Electrons at fillings 1/4, 2/5 and 5/7 of the n = 2 Landau level, with Rytova–Keldysh screening

Spin-polarized electrons on the infinite plane are confined to the n = 2 Landau level, with ν particles per flux quantum. Lengths are in magnetic lengths ℓ, and energies in e²/ℓ. The sheet is polarizable, with screening length 0.4. The pair potential is v(r) = ∫₀^∞ exp(−z) dz/√(r² + 0.16z²), with transform v̂(k) = 2π/(k(1 + 0.4k)). The level's form factor is F = 1 − x + (1/8)x², with x = k². We bound ε, the least interaction energy per particle less the uniform mean field, in this projected model.

Bounds are rounded outwards: lower ones and their terms down, and upper ones (the trial states' energies) up. Gaps and percentages come from the printed numbers.

The guiding centres Rⱼ have a structure factor s = ⟨|Σⱼ exp(ik·Rⱼ)|²⟩/N ≥ 0, averaged over angles and without the mean density's peak. Write x = k² and [f] = ∫s f exp(−x/2) dx. A particle has on average aₘ = 2ν − 2(−1)ᵐ + [Lₘ] ≥ 0 partners of relative angular momentum m, with Laguerre's Lₘ(x). The statistics make aₘ = 0 for even m. Pairs of holes can't be negative in number either, so aₘ ≥ 8 − 4/ν for odd m. With U = (1 − x + (1/8)x²)² v̂/(4π), ε = ε₀ + [U]/2, where ε₀ = −½∫U exp(−x/2) dx = −0.299312, rounded down. Since s ≥ 0, any W ≤ U has [W] ≤ [U]. A certificate is a W whose moment the constraints bound from below. Interval arithmetic proves each inequality for all x > 0.

Those are the pair constraints. For three-fermion operators O, ⟨O†O + OO†⟩ ≥ 0 gives matrix conditions on the same unknowns. T2 is for a pair with odd m and a hole with angular momentum j about it, up to some m + j. Its diagonal is aₘ/4 + [ψ] ≥ 1, where ψ = 2(i!/(i + l)!) xˡ Lᵢ⁽ˡ⁾(x)² exp(−x/2), i = min(m, j) and l = |m − j|. T1 is for three particles, up to some total angular momentum, and starts with 3a₁ + a₃ ≥ 16 − 16/(3ν).

ν = 1/4. Use T2 for m = 3 and j = 2, with ψ = (2/3)x(3 − 3x + (1/2)x²)² exp(−x/2). The optimum with pair constraints alone violates it, with a₃/4 + [ψ] = 0.858.
W = 0.045L₀ + 0.0171L₂ + 0.0184L₃ + 0.033L₄ + 0.0076L₅ + 0.0192ψ = 0.1211 − 0.2594x + 0.3463x²/2 − 0.2264x³/6 + 0.071x⁴/24 − 0.0076x⁵/120 + 0.0192ψ ≤ U

x | 0.5 | 1.2 | 2 | 4.1 | 6.9 | 10 | 15
U | 0.1556 | 0.0001 | 0.0565 | 0.1361 | 0.0002 | 0.8552 | 10.10
W | 0.0433 | 0.0001 | 0.0478 | 0.1356 | −0.0012 | 0.8150 | 10.04

So [W] = 0.1574 − 0.2422ν + 0.0136a₃ + 0.0076a₅ + 0.0192(a₃/4 + [ψ] − 1), and ε ≥ −0.29932 + 0.04842 = −0.25090.

ν = 2/5. Use T2 for m = 1 and j = 1, with ψ = 2(1 − x)² exp(−x/2). The optimum with pair constraints alone violates it, with a₁/4 + [ψ] = 0.770.
W = 0.022L₀ + 0.01025L₁ + 0.012L₂ + 0.023L₄ + 0.005L₅ + 0.041ψ = 0.07225 − 0.15125x + 0.2x²/2 − 0.142x³/6 + 0.048x⁴/24 − 0.005x⁵/120 + 0.041ψ ≤ U

x | 0.5 | 1.3 | 2 | 4 | 5.7 | 10 | 14.6
U | 0.1556 | 0.0024 | 0.0565 | 0.1389 | 0.0437 | 0.8552 | 8.807
W | 0.0348 | 0.0020 | 0.0412 | 0.1218 | 0.0415 | 0.7712 | 8.770

So [W] = 0.1245 − 0.1445ν + 0.005a₅ + 0.041(a₁/4 + [ψ] − 1), and ε ≥ −0.29932 + 0.03335 = −0.26597.

ν = 5/7. Use T2 for m = 3 and j = 2, with ψ = (2/3)x(3 − 3x + (1/2)x²)² exp(−x/2). The optimum with pair constraints alone violates it, with a₃/4 + [ψ] = 0.919.
W = 0.0449L₀ + 0.0169L₂ + 0.01855L₃ + 0.033L₄ + 0.0074L₅ + 0.0198ψ = 0.12075 − 0.25845x + 0.34455x²/2 − 0.22455x³/6 + 0.07x⁴/24 − 0.0074x⁵/120 + 0.0198ψ ≤ U

x | 0.5 | 1.2 | 2 | 4 | 7 | 10 | 15
U | 0.1556 | 0.0001 | 0.0565 | 0.1389 | 0.0014 | 0.8552 | 10.10
W | 0.0437 | 0.00004 | 0.0480 | 0.1388 | 0.0007 | 0.8092 | 10.07

So [W] = 0.0354 + 0.0136(a₃ − 12/5) + 0.0074(a₅ − 12/5) + 0.0198(a₃/4 + [ψ] − 1), and ε ≥ −0.29932 + 0.01770 = −0.28162.

Upper bounds come from Hartree–Fock states. Uniform occupation gives νε₀, and each density wave adds its direct energy less its exchange.

State | ν = 1/4 | ν = 2/5 | ν = 5/7
uniform occupation | −0.0748 | −0.1197 | −0.2137
stripes | −0.2131 (period 6.2) | −0.2382 (period 6.2) | −0.2676 (period 6.2)
triangular Wigner crystal | −0.2186 | −0.2242 | −0.2667 (of holes)
triangular crystal of 2-particle bubbles | −0.2285 | −0.2395 | −0.2733 (of holes)
triangular crystal of 3-particle bubbles | −0.2012 | −0.2426 | −0.2666 (of holes)
triangular crystal of 4-particle bubbles | −0.1605 | −0.2322 | −0.2539 (of holes)

Optimized lower bounds follow, first from the pair constraints up to a given m, and last with one group of them left out.

Constraints | ν = 1/4 | ν = 2/5 | ν = 5/7 | Time
s ≥ 0 alone | −0.2994 | −0.2994 | −0.2994 | –
m ≤ 1 | −0.2994 | −0.2994 | −0.2994 | 0.2 s
m ≤ 3 | −0.2994 | −0.2994 | −0.2994 | 0.1 s
m ≤ 5 | −0.2544 | −0.2695 | −0.2830 | 0.06 s
m ≤ 7 | −0.2496 | −0.2693 | −0.2816 | 0.07 s
m ≤ 11 | −0.2495 | −0.2689 | −0.2815 | 0.1 s
m ≤ 15 | −0.2495 | −0.2689 | −0.2815 | 0.2 s
m ≤ 19 | −0.2494 | −0.2689 | −0.2814 | 0.2 s
pairs and T1 to 15 | −0.2494 | −0.2646 | −0.2814 | 0.3 s
pairs and T2 to 4 | −0.2494 | −0.2642 | −0.2814 | 0.2 s
pairs and T2 to 10 | −0.2478 | −0.2617 | −0.2805 | 0.7 s
pairs and T1 to 15 and T2 to 16 | −0.2471 | −0.2593 | −0.2802 | 1.6 s
m ≤ 19 without the statistics' zeros | −0.2495 | −0.2690 | −0.2815 | –
m ≤ 19 without aₘ ≥ 0 | −0.2638 | −0.2709 | −0.2814 | –
m ≤ 19 without hole pairs | – | – | −0.2858 | –

With gaps relative to the best trial state's gain over uniform occupation:
At ν = 1/4, −0.2471 ≤ ε ≤ −0.2285 (12%); T1 and T2 close 11% of the gap that pairs leave.
At ν = 2/5, −0.2593 ≤ ε ≤ −0.2426 (14%); T1 and T2 close 37% of the gap that pairs leave.
At ν = 5/7, −0.2802 ≤ ε ≤ −0.2733 (12%); T1 and T2 close 15% of the gap that pairs leave.

The first amplitudes at the relaxations' optima are uncertified, and 0 means under 0.0005.

m | 1 | 3 | 5 | 7
pseudopotential Vₘ | 0.347 | 0.301 | 0.250 | 0.202
ν = 1/4: aₘ with pair constraints | 0.57 | 0 | 0 | 0
with T1 and T2 | 0.62 | 0 | 0 | 1.13
in the best trial state | 1.00 | 0.05 | 0.28 | 0.75
ν = 2/5: aₘ with pair constraints | 1.73 | 0 | 0 | 4.18
with T1 and T2 | 1.48 | 0.57 | 0.60 | 2.55
in the best trial state | 1.54 | 0.87 | 1.00 | 1.50
ν = 5/7: aₘ with pair constraints | 2.77 | 2.40 | 2.40 | 2.46
with T1 and T2 | 2.77 | 2.40 | 2.40 | 3.16
in the best trial state | 2.80 | 2.46 | 2.64 | 2.87